Random springs in a harmonic chain of fused hexagons: the zero-point energy

Atoms of mass 1 on the infinite chain of fused hexagons (two legs ABAB…, with rungs between the A sites) have one displacement x each. An A site (1/2 of all) has 2 leg bonds and 1 rung bond, and a B site has 2 leg bonds. A bond costs ½K(x_i − x_j)², with K = 1 (leg) and 1 (rung), and each site has a tether ½x². Independently, with probability 1/2, each leg bond has its stiffness multiplied by 4.
Bound the quantum ground-state energy per atom, e, with ħ = 1.

Bounds and ranges, including those in percent, are rounded outwards (lower ends down, upper ends up). Gaps and other percentages come from the printed bounds.

Let ξ = 1 or 4 be the factor on a leg bond's stiffness, so that ξ_k = ⟨ξᵏ⟩ = 5/2, 17/2, 65/2, 257/2. With D the force-constant matrix in mass-weighted coordinates, e = ½ tr √D per atom. This is 0.906707 to 0.906708 if every ξ = 1, and 1.452118 to 1.452119 if every ξ = 4. It is jointly concave in the ξ's and, as a trace norm, jointly convex in their square roots. By Jensen's inequality, the uniform crystal with ξ = 5/2 gives e ≤ 1.2141, and that with ξ = 9/4 = ⟨√ξ⟩² gives e ≥ 1.1692. Raising one ξ lowers D^(−1/2), and with it the slope of e in any other, so e is also concave in the probability. Two pure domains thus give e ≥ 1/2 × 0.906707 + 1/2 × 1.452118 ≥ 1.1794.

At most μ₀ = 1 mode per atom can have ω > 0. The moments μ_k = tr Dᵏ per atom are sums over closed walks on the springs. Staying on one has the weight K(1/m_i + 1/m_j), and stepping to another at the same atom ±K/m (a tether is a spring with one end fixed). Using one leg bond j times brings a factor ξ_j:
μ₁ = 3/2 + 2ξ₁ = 13/2
μ₂ = 3 + 6ξ₁ + 4ξ₂ + 2ξ₁² = 129/2
μ₃ = 15/2 + 18ξ₁ + 18ξ₂ + 9ξ₁² + 8ξ₃ + 12ξ₁ξ₂ = 3107/4
μ₄ = 21 + 60ξ₁ + 66ξ₂ + 38ξ₁² + 48ξ₃ + 72ξ₁ξ₂ + 16ξ₄ + 32ξ₁ξ₃ + 18ξ₂² + 4ξ₁²ξ₂ = 20457/2

Now 2e sums ω over the modes, and μ_k sums ω²ᵏ. By Hölder's inequality, e ≤ ½√(μ₀μ₁) ≤ 1.2748 and e ≥ ½√(μ₁³/μ₂) ≥ 1.0317. Polynomials that are nonnegative for ω ≥ 0 and have no odd power beyond ω, summed over the modes, do better:
(ω − 2)²(ω − 3.5)²(ω² + 11ω + 37.25) = ω⁶ − 39.5ω⁴ + 850.3125ω² − 2329.25ω + 1825.25 ≥ 0, so 4658.5e ≤ 1825.25μ₀ + 850.3125μ₁ − 39.5μ₂ + μ₃, or e ≤ 1.1981.
ω(ω − 2)²(ω − 4)²(11ω³ + 132ω² + 556ω + 864) = 11ω⁸ − 456ω⁶ + 6576ω⁴ − 47360ω² + 55296ω ≥ 0, so 110592e ≥ 47360μ₁ − 6576μ₂ + 456μ₃ − 11μ₄, or e ≥ 1.1336.

Such polynomials with n double roots need the moments up to μ_2n, and the best roots are Gauss nodes. The moments are exact, from an expansion in the fluctuations of ξ with the listed number of terms.
n | μ_2n/μ_(2n−1) | terms | e ≥ | e ≤ | gap/upper bound | seconds from n − 1 to n
2 | 13.2 | 61 | 1.146 | 1.197 | 4.3% | 0.003
3 | 14.3 | 210 | 1.1749 | 1.1891 | 1.2% | 0.004
4 | 14.9 | 663 | 1.1828 | 1.1876 | 0.40% | 0.007
5 | 15.3 | 1987 | 1.18559 | 1.18723 | 0.14% | 0.01
6 | 15.6 | 5720 | 1.18650 | 1.18712 | 0.052% | 0.04
8 | 16.0 | 43320 | 1.186998 | 1.187074 | 0.0064% | 0.3
10 | 16.2 | 307624 | 1.187061 | 1.187071 | 0.00084% | 2
In all, 1.187061 ≤ e ≤ 1.187071.

The random mixture lies 0.648% to 0.650% above two pure domains. At other probabilities, with n = 11:
probability | μ₁ | μ₂ | e ≥ | e ≤ | excess over domains
0.1 | 4.1 | 24.18 | 0.963874 | 0.963877 | 0.273% to 0.274%
0.25 | 5 | 38.625 | 1.048628 | 1.048631 | 0.533% to 0.535%
0.75 | 8 | 92.625 | 1.321694 | 1.321698 | 0.450% to 0.451%
0.9 | 8.9 | 110.58 | 1.400480 | 1.400484 | 0.207% to 0.209%